Bounds on the spin states of a dimer of corner-sharing t₂g ions with three electrons

The cluster has six orbitals and three electrons, with model parameters in eV:
- ions A and B: orbitals xz, yz and xy at ε = 0, with xz raised by 0.3; U = 2, J = 0.3
Each atom has Σ εᵢnᵢ + U Σ nᵢ↑nᵢ↓, plus Kanamori's (U − 5J/2)nᵢnⱼ − 2J Sᵢ·Sⱼ + J(c†ᵢ↑c†ᵢ↓cⱼ↓cⱼ↑ + h.c.) for each pair of its orbitals. The hopping −t Σσ (c†ᵢσ cⱼσ + h.c.) has t = 0.7 for A(xz)–B(xz) and A(yz)–B(yz).

E(S) is this finite model's lowest energy with total spin S, measured from 1.1 eV, the rounded minimum without hopping. Which spin is lowest, and how much of the Hilbert space does a proof need?

Bounds are rounded outwards (lower ones down, upper ones up, after a tiny safety margin that can shift even round values). Differences and percentages come from the printed numbers.

Write n(s) for an atom with n electrons and spin s. The atomic multiplets used below are
- A and B: 0(0) at 0; 1(1/2) at 0 and 0.3; 2(1) at 1.1 and 1.4; 2(0) at 1.7, 2 and 2.9; 3(3/2) at 3.6; 3(1/2) at 4.5 and 5.1

Sort the states of spin S into classes by the multiplet on each atom, merging classes that differ by a symmetry of the bond pattern. If a state's parts have lengths xₖ, then ⟨H⟩ ≥ Σ fₖxₖ² − 2Σ τₖₗxₖxₗ, where fₖ is class k's atomic energy and τₖₗ, for l < k, is the norm of the hopping between two classes. So this comparison matrix's lowest eigenvalue bounds E(S) from below. H also conserves the parity of the electron count in each of {A(xz), B(xz)}, {A(yz), B(yz)}, A(xy) and B(xy), so each parity sector can have its own matrix, and E(S) is at least the least of their bounds. Numerically a lowest state lies in (odd, even, even, even) for S = 1/2 and (odd, odd, odd, even) for S = 3/2. There the matrix has seven classes for S = 1/2 and three classes for S = 3/2. Hopping within a class lowers f by the amount shown.

class | A B | f | τ to earlier rows, S = 1/2 | τ to earlier rows, S = 3/2 | x² at the bound, S = 1/2 | true weight
1 | 2(1) 1(1/2) | 1.1 + 0.3 − 1.1 = 0.3 | no such state | – | – | –
2 | 2(1) 1(1/2) | 1.4 − 1.1 = 0.3 | 0.350 within | 0.700 to 1, 0.700 within | 0.528 | 0.607
3 | 2(0) 1(1/2) | 1.7 + 0.3 − 1.1 = 0.9 | 0.606 to 2 | no such state | 0.111 | 0.133
4 | 2(0) 1(1/2) | 2 − 1.1 = 0.9 | 0.606 to 2, 0.350 to 3, 0.350 within | no such state | 0.193 | 0.122
5 | 2(0) 1(1/2) | 1.2 | 0.495 to 2, 0.286 to 4, 0.233 within | no such state | 0.081 | 0.060
6 | 2(0) 1(1/2) | 2.1 | 0.350 to 2, 0.202 to 4, 0.330 to 5, 0.467 within | no such state | 0.030 | 0.018
7 | 3(3/2) 0(0) | 2.5 | no such state | 0.700 to 1, 0.700 to 2 | – | –
8 | 3(1/2) 0(0) | 3.4 | 0.606 to 2, 0.700 to 3, 0.350 to 4 | no such state | 0.032 | 0.036
9 | 3(1/2) 0(0) | 4 | 0.606 to 2, 0.350 to 4, 0.572 to 5, 0.404 to 6 | no such state | 0.025 | 0.024

With their entries unrounded, the matrices' lowest eigenvalues are at least −1.253 and −1.094. Next, keep all states below a cut in f. Alone they give an upper bound. Keeping their coupling to the rest, whose own block is replaced by floors from its comparison matrix, gives a lower bound. For S = 1/2 the cuts keep 42 and 54 of 70 states. The last row is a verified diagonalization, and the others took 0.1 s in all.

method | E(1/2) | E(3/2)
classes by charge alone | ≥ −1.124 | ≥ −0.982
classes by multiplet | ≥ −2.020 | ≥ −1.094
classes by multiplet and parity | ≥ −1.377 | ≥ −1.094
cut at 1 eV | [−1.147, −0.607] | [−0.848, −0.699]
cut at 3 eV | [−1.090, −0.789] | [−0.848, −0.847]
all states | [−1.0897, −1.0896] | [−0.8472, −0.8471]

For S = 1/2 the multiplet bound in the sector shown misses the last row's upper end by 0.1634 eV, or 15% of |E(1/2)|, which measures the gain from hopping. Making the true state's couplings between classes all negative changes nothing, so the slack comes from its parts not attaining the norms and floors. Finer classes needn't help: for S = 1/2 and 3/2, splitting the charge classes by multiplet lowers the bound. The ground state is a doublet, and the quartet is 242.4 to 242.6 meV higher. Given its upper bound, the rows down to classes by charge alone already exclude the other spin shown.

With every hopping scaled, the bound by multiplet and parity and a numerical eigenvector give these brackets.

factor | E(1/2) | E(3/2) | width/|E(1/2)|
0.25 | [−0.1237, −0.1160] | [−0.17501, −0.17499] | 6.6%
0.5 | [−0.374, −0.263] | [−0.35001, −0.34999] | 42%
1.5 | [−2.465, −2.035] | [−1.881, −1.486] | 21%
2 | [−3.588, −3.020] | [−2.689, −2.146] | 19%